7 repelling beads joined by 11 springs

Classical beads a to g move in a plane. Each of the springs ab, af, bc, bd, bg, cd, cf, de, dg, ef, eg has the energy r²/2, and each of the 21 pairs of beads adds −ln r, r being their distance. Springs can cross. Enclose the lowest energy E₀.

Bounds are rounded outwards (lower ones down, upper ones up), the best c down, and energies in other dimensions up. Unless stated otherwise, gaps come from the printed bounds.

For any w > 0, −ln r ≥ m(w) − wr²/2 with m = (1 + ln w)/2, and equality at w = 1/r². Giving each pair a weight w leaves Σ m(w) plus a quadratic form in the positions, with the matrix Ω = L − L(w), where L is the springs' graph Laplacian and L(w) that of the weights. So Ω ⪰ 0 proves E₀ ≥ Σ m(w).

Equal weights. The degrees are 2, 4, 3, 4, 3, 3, 3, and det(λ − L) = λ(λ² − 6λ + 7)(λ² − 8λ + 14)². Its lowest nonzero root, 1.5858, must cover the eigenvalue 7w of L(w), so w = 0.2265 (rounded down) and E₀ ≥ −5.10.

Paths. There are 11, 10 pairs at graph distances D = 1, 2. Try w = c/D². By Cauchy–Schwarz a pair's r² is at most D times the sum of r² along a shortest path, so it loads each spring there by c/D, shared equally among such paths. The loads, divided by c, are
ab ef: 1 + 3/2 = 2.5
af bg cf: 1 + 2/2 = 2
bc bd cd de eg: 1 + (3/2)/2 = 1.75
dg: 1 + (1/2)/2 = 1.25
Loads up to 1 keep Ω ⪰ 0, so c ≈ 0.4000. The unrounded c gives m ≈ 0.0419, −0.6513 and E₀ ≥ −6.06. Testing Ω directly allows c = 0.5395, for −2.92.

Free weights. E is convex in the Gram matrix of the beads, so its minimum in 6 dimensions is easy to find, and its unrounded distances give the best w, here rounded down.
pairs | D | r | w | m | r in 2D
ab | 1 | 1.683 | 0.352 | −0.0221 | 1.82
af | 1 | 1.403 | 0.508 | 0.1614 | 1.53
bc | 1 | 1.234 | 0.656 | 0.2892 | 0.99
bd | 1 | 1.202 | 0.692 | 0.3159 | 1.10
bg | 1 | 1.527 | 0.428 | 0.0757 | 1.72
cd | 1 | 1.305 | 0.587 | 0.2336 | 1.20
cf | 1 | 1.392 | 0.516 | 0.1692 | 1.07
de | 1 | 1.247 | 0.642 | 0.2784 | 1.12
dg | 1 | 1.027 | 0.948 | 0.4733 | 0.84
ef | 1 | 1.725 | 0.336 | −0.0453 | 1.88
eg | 1 | 1.294 | 0.596 | 0.2412 | 1.46
ac | 2 | 1.950 | 0.262 | −0.1697 | 1.40
ad | 2 | 2.654 | 0.141 | −0.4795 | 2.55
ae | 2 | 2.697 | 0.137 | −0.4939 | 2.99
ag | 2 | 2.949 | 0.114 | −0.5858 | 3.36
be | 2 | 1.854 | 0.29 | −0.1189 | 2.09
bf | 2 | 1.754 | 0.325 | −0.0620 | 2.06
ce | 2 | 1.920 | 0.271 | −0.1528 | 1.64
cg | 2 | 2.198 | 0.206 | −0.2899 | 2.04
df | 2 | 2.038 | 0.24 | −0.2136 | 2.04
fg | 2 | 2.524 | 0.157 | −0.4258 | 2.85
Ω has the diagonal 0.486, 1.257, 0.502, 0.75, 0.728, 0.918, 0.551, and exact elimination finds only the positive pivots 0.486, 0.393, 0.361, 0.01, 0.02, 0.002. So E₀ ≥ −0.83. Weights of 14 digits (<0.01 s) give −0.80, and with the best of 150 descents in 2D,
−0.80 ≤ E₀ ≤ −0.35.

Relative to the spring energy, which the virial theorem fixes at 10.5, the gap is 45% with equal weights, 54% with paths, 24% with the best c and 4.3% with free weights. The relaxed optimum spans 3 dimensions (numerically), with Σx² = 6.69, 2.16, 1.63 along its principal axes. The trial has Σx² = 8.19, 2.88. Of the gap, from unrounded values, 4.0% is the quadratic form Ω, and the tangents lose 96.0%, led by the rows of ac (20.3%), cf (13.4%) and bc (9.2%). The best energies found in 1D (1.97) and in 3D (−0.79) obey the same bound.